12 + 8 unequal charges on the sphere S² with the long-range repulsion −r

20 classical particles lie on the unit sphere in ℝ³: 12 of kind A with charge q = 1 and 8 of kind B with charge q = 10. A pair at chord distance r has the energy qq′ times −r. Enclose the lowest total energy E₀.

Bounds are rounded outwards (lower ones down, upper ones up). Unless stated otherwise, gaps come from the printed bounds.

With t = x·y = 1 − r²/2, two unit charges have f(t) = −(2 − 2t)^(1/2). The zonal polynomials of S² are P₁ = t, P₂ = (3t² − 1)/2, P₃ = (5t³ − 3t)/2, P₄ = (35t⁴ − 30t² + 3)/8, … By the addition theorem, Σ_ij z_i z_j P_k(t_ij) ≥ 0 for any weights z.

First take z = q. Then any h = Σ c_k P_k ≤ f with c₁, c₂, … ≥ 0 gives E₀ ≥ [8464c₀ − 812h(1)]/2, as Σq = 92 and Σq² = 812. That is the Delsarte–Yudin problem for M = 2116/203 ≈ 10.424 equal particles. If their low multipoles vanished, a particle's partners would have Σ t^j = M⟨t^j⟩ − 1, with the uniform average ⟨t^j⟩, that is −1, 2.4745, −1, 1.0847, −1, … The best h of degree m touches f at the nodes t of their Gauss or Radau rule, with weights w, and proves 406 Σ w f. The table uses the unrounded t and w.
m | t (w) | f(t) | lower bound
1 | −0.106 (9.42) | −1.487 | −5691
2 | −1 (2.25), 0.175 (7.17) | −2.000, −1.284 | −5569.5
3 | −0.659 (4.25), 0.348 (5.18) | −1.822, −1.142 | −5541.46
4 | −1 (0.68), −0.524 (4.04), 0.382 (4.71) | −2.000, −1.746, −1.112 | −5538.95

A single h touches f at the same t for all pairs, whatever their charges. Instead give pairs of the kinds a and b their own h_ab = c_ab + Σ G_k[a, b] P_k ≤ f. If the matrices G_k are positive semidefinite, each multipole term T_k = ½ Σ_ij q_i q_j G_k[a_i, a_j] P_k(t_ij) is nonnegative, and E is a constant plus Σ_pairs qq′(f − h_ab) + Σ T_k. A certificate of degree 4, checked in interval arithmetic, is
h_AA = −1.34731 + 0.794 P₁ + 0.1796 P₂ + 0.0802 P₃ + 0.0419 P₄
h_AB = −1.34331 + 0.775 P₁ + 0.1545 P₂ + 0.0489 P₃ + 0.0127 P₄
h_BB = −1.35002 + 0.7565 P₁ + 0.133 P₂ + 0.0312 P₃ + 0.0039 P₄
The G_k pass an exact positivity test, with determinants 3.6×10⁻⁵, 1.7×10⁻⁵, 0.00011, 2.1×10⁻⁶. The constant is qq′c_ab for each pair, less ½q² Σ_k G_k[a, a] for each particle:
E₀ ≥ 66 × (−1.34731) + 960 × (−1.34331) + 2800 × (−1.35002) − 6 × 1.0957 − 400 × 0.9246 = −5534.97026.

Semidefinite programs give the best certificates. The middle columns are the dual optimum's nearest shell with at least 0.05 partners, as t (partners), and are uncertified.
degree | A around A | A around B | B around B | lower bound | seconds
1 | 0.078 (11) | −0.024 (12) | −0.138 (7) | −5689 | 0.08
2 | 0.444 (9.96) | 0.293 (8.75) | 0.121 (5.41) | −5567.3 | 0.1
4 | 0.82 (8.71) | 0.54 (4.48) | 0.277 (4.11) | −5534.85 | 0.2
5 | 0.883 (6.37) | 0.536 (4.84) | 0.275 (4.08) | −5534.12 | 0.3
7 | 0.904 (5.15) | 0.58 (4.17) | 0.283 (3.95) | −5533.247 | 0.3
12 | 0.943 (3.62) | 0.584 (3.47) | 0.29 (3.96) | −5532.886 | 0.6
20 | 0.945 (3.34) | 0.594 (3.22) | 0.289 (3.96) | −5532.867 | 1.1

The best of 800 numerical descents (point group Cs) has its nearest pairs in these ranges (up to four in a row).
pairs | t (partners) | energy of all such pairs
A around A | 0.96 to 0.75 (4.5), 0.59 (0.17), 0.47 (0.33), 0.24 (0.33) | −81.617
A around B | 0.7 to 0.63 (2.63), 0.54 (0.25), 0.44 to 0.36 (1.75), 0.24 to 0.15 (1) | −1314.532
B around B | 0.32 to 0.23 (3.75), 0.09 (0.25), −0.42 to −0.46 (0.5), −0.59 (0.5) | −4136.375
So −5532.867 ≤ E₀ ≤ −5532.524. Relative to the correlation energy (the 431.2 saved over random positions), the gap is 1.5% with a single h of degree 4, and with matrices 36% at degree 1, 8.1% at 2, 0.54% at 4, 0.37% at 5, 0.17% at 7, 0.084% at 12 and 0.080% at 20.

From unrounded values, the last gap comes from f − h on AB pairs (24%), f − h on BB pairs (17%), f − h on AA pairs (14%), T₈ (13%) and other terms, each no larger (32% in all). In the degree-20 certificate, the top eigenvectors of G₁, G₂, …, times the charges, weight a B 9.72, 8.38, 6.13, 2.98, 0.27, −1.48 times as much as an A, against the charge ratio 10.